Counting the bound states of a sum of exponentials

A particle in three dimensions has H = −∇² + V with V = −12e^(−2r) + 2e^(−3r) (ħ²/2m = 1). How many levels E₀ < E₁ < … lie below the continuum among s states? Also enclose the highest of them.

Bounds are rounded outwards (lower ones down, upper ones up). Gaps and percentages come from the rounded numbers as printed.

All levels below are those among s states. On u = rψ, with u(0) = 0, H acts as −u″ + Vu. Put z = 1 − e^(−r) ∈ (0, 1), so that z′ = 1 − z and V = −10 + 18z − 6z² − 2z³. The continuum starts at 0, which is also the min–max value of any level that doesn't exist.

The Hulthén potential V₀ = −3/z has levels eₙ = −(3 + (n + 1)²)²/(2n + 2)² while (n + 1)² < 3, and a continuum from −3. Since
  z(V − V₀ − 3) = 3 − 13z + 18z² − 6z³ − 2z⁴ = (1 − z)[(z − 1/2)²(10 + 2z) + (1/2)(1 − z)] ≥ 0
min–max gives E₁ ≥ −3 + 3 = 0. So there is at most one level among s states.

Take u = (1 + z/2)φ with φ = z e^(−3r/4), so that u′/φ = 1/z − 3/4 − 11z/8. Averaging over the normalized φ², ⟨zⁿ⁺¹⟩/⟨zⁿ⟩ = 2(n + 3)/(2n + 9), so ⟨1/z²⟩ = 35/8, ⟨1/z⟩ = 7/4, ⟨z⟩ = 2/3, ⟨z²⟩ = 16/33, ⟨z³⟩ = 160/429, ⟨z⁴⟩ = 128/429 and ⟨z⁵⟩ = 1792/7293. Then
  norm = ⟨1 + z + z²/4⟩ = 1 + 2/3 + 4/33 = 59/33
  kinetic = ⟨1/z² − 3/(2z) − 35/16 + 33z/16 + 121z²/64⟩ = 35/8 − 21/8 − 35/16 + 11/8 + 11/12 = 89/48
  potential = ⟨−10 + 8z + 19z²/2 − 7z³/2 − 7z⁴/2 − z⁵/2⟩ = −10 + 16/3 + 152/33 − 560/429 − 448/429 − 896/7293 = −6158/2431
and E₀ ≤ (89/48 − 6158/2431)/(59/33) < −0.3797. That is below 0, so the count among s states is exactly one.

For real W(r), integrating ‖u′ + Wu‖² by parts gives H = A†A + U, with A = d/dr + W and U = V + W′ − W² (it is enough to treat u that vanish near r = 0). As A†A ≥ 0, E₀ ≥ inf U, and a number lies under U if the difference can be written with no negative term. With W = a/z + b, U = −(a² + a)/z² + (a − 2ab)/z − b² − 10 + 18z − 6z² − 2z³, and inf U is largest near a = −1.00 and b = 1.88. For W = 9/5 − 1/z,
  W′ = 1/z² − 1/z and W² = 1/z² − 18/(5z) + 81/25
  U = 13/(5z) − 331/25 + 18z − 6z² − 2z³
  z(U + 4/5) = 13/5 − 311z/25 + 18z² − 6z³ − 2z⁴ = (z − 1/2)²[(1 − z)(10 + 2z) + 8/25] + (9/50)(z − 1/3)² ≥ 0
so E₀ ≥ −4/5 = −0.8.

So −0.8000 ≤ E₀ ≤ −0.3797, a gap of 109% of its binding energy. Numerically (uncertified) E₀ ≈ −0.38649. On the same scale the lower bound misses it by 107%, and the upper by 1.8%.